Free energy of the spin-½ transverse-field Ising ferromagnet on the square lattice with two types of bond at T = 2

The infinite square lattice has sites A, B, C and D in each cell (x,y). With a bare letter meaning cell 0, the bonds of type 1 are the translates of A–B, A–B(−1,0), A–C and A–C(0,−1); those of type 2 are the translates of B–D, B–D(0,−1), C–D and C–D(−1,0). Each site has Pauli matrices X, Y, Z, and H is the sum of −XᵢXⱼ over bonds of type 1, −(1/2) XᵢXⱼ over bonds of type 2 and −2 Zᵢ over sites. Bound f = −T ln tr e^(−H/T) per site.

Bounds are rounded outwards (lower ones down, upper ones up). Gaps and their scale Δ come from the printed numbers, and Δ is rounded up.

Cover the lattice with copies of a tile of N sites. The product of their Gibbs states gives Nf ≤ −T ln tr e^(−H_tile/T) + ⟨cut bonds⟩ (Gibbs–Bogoliubov). For a lower bound, put bonds related by H's symmetries in one class, and divide each coupling in the tile by the share of its class that the tiles keep. H is then the mean of that tiling's symmetric images, and as f is concave in H, Nf is at least the scaled tile's free energy.

The tile 1 = A, 2 = B, 3 = C, 4 = D has these levels.
even number of ↓: the characteristic polynomial has the factor E⁶ − 74E⁴ + 329E² − 144, and the levels are −8.324, −2.056, −0.701, 0 (×2), 0.701, 2.056, 8.324
odd number of ↓: the characteristic polynomial has the factor E⁶ − 58E⁴ + 937E² − 4096, and the levels are −5.828, −4.111, −4, −2.671, 2.671, 4, 4.111, 5.828
With them unrounded, the trace is e^(4.16) + e^(2.91) + e^(2.06) + e^(2) + e^(1.34) + … ≈ 109.5, and the cut bonds average zero, so f ≤ −2.3479. Scaling 1–2, 1–3, 2–4, 3–4 by 2 makes the trace e^(4.69) + e^(4.04) + e^(2.22) + e^(2) + e^(1.87) + … ≈ 196.7, so f ≥ −2.6409.

These are the bounds from the tiles found to keep the most squared coupling, with times that leave out that search.
N | bonds kept | f ≥ | f ≤ | time
4 | 4 of 8 | −2.6409 | −2.3479 | 0.02 s
8 | 10 of 16 | −2.5717 | −2.3730 | 0.04 s

Now order the sites by y, then x, then letter. Give each a shield, a few earlier sites, and let h be its bonds to earlier sites plus its field. By strong subadditivity, f is at least the mean over sites of ⟨h⟩ − T[S(site and shield) − S(shield)]. Each term alone is at least −T ln λmax(R), where R is e^(−h/T) traced over the site.
A has the earlier neighbours B(−1,0), C(0,−1), and R has eigenvalues 3.086 (×2), 4.356 (×2). Its shield then grows by D(−1,0), D(0,−1).
B has the earlier neighbours A, D(0,−1), and R has eigenvalues 3.160 (×2), 3.777 (×2). Its shield then grows by C(1,−1), D(1,−1).
C has the earlier neighbours A, D(−1,0), and R has eigenvalues 3.160 (×2), 3.777 (×2). Its shield then grows by B, C(−1,0).
D has the earlier neighbours C, B, and R has eigenvalues 3.086 (×2), 3.386 (×2). Its shield then grows by C(1,−1), D(1,−1).
So −(1/2) ln(4.356 × 3.777 × 3.777 × 3.386) gives f ≥ −2.68. The Markov entropy decomposition instead minimizes that mean over density matrices that agree wherever their images under H's symmetries overlap, with shields grown to k sites. Its gap to the best tiling's f ≤ −2.3730 is given relative to Δ = 1.09, the most that the best lower bound lets f lie below −T ln 2.
k | unknown averages | f ≥ | gap/Δ | time
2 | 32 | −2.5447 | 16% | 0.2 s
3 | 144 | −2.4744 | 9.3% | 0.4 s
4 | 746 | −2.4701 | 8.9% | 2 s

These are some uncertified averages in the density matrices that attain those bounds, with a dash where none of them holds the sites.
average | k = 2 | k = 3 | k = 4
⟨XX⟩ on A, B | 0.430 | 0.390 | 0.383
⟨XX⟩ on B, D | 0.366 | 0.246 | 0.233
⟨Z⟩ on A | 0.581 | 0.616 | 0.615
⟨Z⟩ on B | 0.618 | 0.662 | 0.664
⟨Z⟩ on D | 0.677 | 0.712 | 0.713
⟨XX⟩ on A, D(−1,0) | 0.635 | 0.246 | 0.200
⟨XX⟩ on B(−1,0), C(0,−1) | 0.663 | 0.280 | 0.264
⟨XX⟩ on C(0,−1), D(−1,0) | – | 0.227 | 0.207
⟨XX⟩ on A, C(1,−1) | – | 0.531 | 0.475

With translations as the only lattice symmetry, k = 3 gives −2.4892. For comparison, the high-temperature series −T ln 2 − (21/8)T⁻¹ + (545/192)T⁻³ is no bound. It is set beside the bounds on f here.
T | k = 3 ≥ | tiles ≤ | series
8 | −5.869 | −5.839 | −5.868
4 | −3.395 | −3.337 | −3.384
2 | −2.475 | −2.373 | −2.344
1 | −2.276 | −2.135 | −0.480
1/2 | −2.270 | −2.105 | 17.112